Slicing a valley into transverse oscillators

(a) A particle in two dimensions has H = −∇² + V with V = x⁴ + (x² + 1/2)²(y − x²/2)² (ħ²/2m = 1). E₀ is its lowest energy. Bound E₀ from below by solving for y at fixed x, and from above by a trial state.
(b) As in (a), with V = x⁴ + (2x² + 1/2)²(y − x²/2)².
(c) As in (a), with V = x⁴ + (3x² + 1/2)²(y − x²/2)².

Bounds are rounded outwards (lower ones down, upper ones up). Gaps and percentages come from the rounded numbers as printed.

(a) At fixed x the y oscillator has energy at least x² + 1/2. So E₀ is at least the lowest level of a particle on the line, for which now V = x⁴ + x² + 1/2. Its ground state is even, so work on x > 0. For real W(x), integrating ‖ψ′ + Wψ‖² by parts gives H = A†A + U, with A = d/dx + W and U = V + W′ − W² (W(0) = 0 leaves no boundary term). As A†A ≥ 0, E₀ ≥ inf U, and a number lies under U if the difference can be written with no negative term.

With W = ax, U = x⁴ + (1 − a²)x² + a + 1/2, and inf U is largest near a = 1.33. For W = 4x/3,
  W′ = 4/3 and W² = 16x²/9
  U = x⁴ − 7x²/9 + 11/6
  U − 5/3 = x⁴ − 7x²/9 + 1/6 = (x² − 7/18)² + 5/324 ≥ 0
so E₀ ≥ 5/3 > 1.666.

With W = bx² + ax, U = (1 − b²)x⁴ − 2abx³ + (1 − a²)x² + 2bx + a + 1/2, and inf U is largest near a = 1.31 and b = 0.267. For W = x²/4 + 13x/10,
  W′ = x/2 + 13/10 and W² = x⁴/16 + 13x³/20 + 169x²/100
  U = 15x⁴/16 − 13x³/20 − 69x²/100 + x/2 + 9/5
  U − 9/5 = 15x⁴/16 − 13x³/20 − 69x²/100 + x/2 = x(x − 4/5)²(15x/16 + 29/40) + (1/8)x(x − 13/25)² + 11x/5000 ≥ 0
so E₀ ≥ 9/5 = 1.8.

Upper bound, in the plane. Under ψ², let x and y − κx²/2 be independent Gaussians with variances α and β, and means 0. The Gaussian has ⟨H⟩ = 1/(4α) + 1/(4β) + ακ²/(4β) + 3α² + β(3α² + α + 1/4) + (1 − κ)²(105α⁴/4 + 15α³/4 + 3α²/16), and α = 1/4, β = 3/4 and κ = 3/4 give E₀ ≤ 1 + 1/3 + 3/64 + 3/16 + 33/64 + 177/16384 < 2.095.

So 1.800 ≤ E₀ ≤ 2.095, a gap of 15% of the zero-point energy. Numerically (uncertified) E₀ ≈ 1.9977. On the same scale the lower bounds 1.666 and 1.800 miss it by 17% and 9.9%, and the upper by 4.9%. The problem on the line has its level near 1.8924, so slicing causes 53% of the best lower bound's miss.

(b) At fixed x the y oscillator has energy at least 2x² + 1/2. So E₀ is at least the lowest level of a particle on the line, for which now V = x⁴ + 2x² + 1/2.

With W = ax, U = x⁴ + (2 − a²)x² + a + 1/2, and inf U is largest near a = 1.62. For W = 3x/2,
  W′ = 3/2 and W² = 9x²/4
  U = x⁴ − x²/4 + 2
  U − 127/64 = x⁴ − x²/4 + 1/64 = (x² − 1/8)² ≥ 0
so E₀ ≥ 127/64 > 1.98.

With W = bx² + ax, U = (1 − b²)x⁴ − 2abx³ + (2 − a²)x² + 2bx + a + 1/2, and inf U is largest near a = 1.61 and b = 0.213. For W = x²/5 + 8x/5,
  W′ = 2x/5 + 8/5 and W² = x⁴/25 + 16x³/25 + 64x²/25
  U = 24x⁴/25 − 16x³/25 − 14x²/25 + 2x/5 + 21/10
  U − 21/10 = 24x⁴/25 − 16x³/25 − 14x²/25 + 2x/5 = x(x − 2/3)²(24x/25 + 71/150) + (1/6)x(x − 16/15)² ≥ 0
so E₀ ≥ 21/10 = 2.1.

Upper bound, in the plane. The Gaussian has ⟨H⟩ = 1/(4α) + 1/(4β) + ακ²/(4β) + 3α² + β(12α² + 2α + 1/4) + (1 − κ)²(105α⁴ + 15α³/2 + 3α²/16), and α = 1/5, β = 3/5 and κ = 4/5 give E₀ ≤ 5/4 + 5/12 + 4/75 + 3/25 + 339/500 + 471/50000 < 2.53.

So 2.10 ≤ E₀ ≤ 2.53, a gap of 18% of the zero-point energy. Numerically (uncertified) E₀ ≈ 2.359. On the same scale the lower bounds 1.98 and 2.10 miss it by 16% and 11%, and the upper by 7.2%. The problem on the line has its level near 2.178, so slicing causes 70% of the best lower bound's miss.

(c) At fixed x the y oscillator has energy at least 3x² + 1/2. So E₀ is at least the lowest level of a particle on the line, for which now V = x⁴ + 3x² + 1/2.

With W = ax, U = x⁴ + (3 − a²)x² + a + 1/2, and inf U is largest near a = 1.88. For W = 9x/5,
  W′ = 9/5 and W² = 81x²/25
  U = x⁴ − 6x²/25 + 23/10
  U − 57/25 = x⁴ − 6x²/25 + 1/50 = (x² − 3/25)² + 7/1250 ≥ 0
so E₀ ≥ 57/25 = 2.28.

With W = bx² + ax, U = (1 − b²)x⁴ − 2abx³ + (3 − a²)x² + 2bx + a + 1/2, and inf U is largest near a = 1.87 and b = 0.177. For W = x²/6 + 11x/6,
  W′ = x/3 + 11/6 and W² = x⁴/36 + 11x³/18 + 121x²/36
  U = 35x⁴/36 − 11x³/18 − 13x²/36 + x/3 + 7/3
  U − 7/3 = 35x⁴/36 − 11x³/18 − 13x²/36 + x/3 = x(x − 2/3)²(35x/36 + 37/54) + 13x²/108 + 7x/243 ≥ 0
so E₀ ≥ 7/3 > 2.33.

Upper bound, in the plane. The Gaussian has ⟨H⟩ = 1/(4α) + 1/(4β) + ακ²/(4β) + 3α² + β(27α² + 3α + 1/4) + (1 − κ)²(945α⁴/4 + 45α³/4 + 3α²/16), and α = 1/5, β = 2/5 and κ = 4/5 give E₀ ≤ 5/4 + 5/8 + 2/25 + 3/25 + 193/250 + 951/50000 < 2.87.

So 2.33 ≤ E₀ ≤ 2.87, a gap of 20% of the zero-point energy. Numerically (uncertified) E₀ ≈ 2.672. On the same scale the lower bounds 2.28 and 2.33 miss it by 15% and 13%, and the upper by 7.4%. The problem on the line has its level near 2.431, so slicing causes 70% of the best lower bound's miss.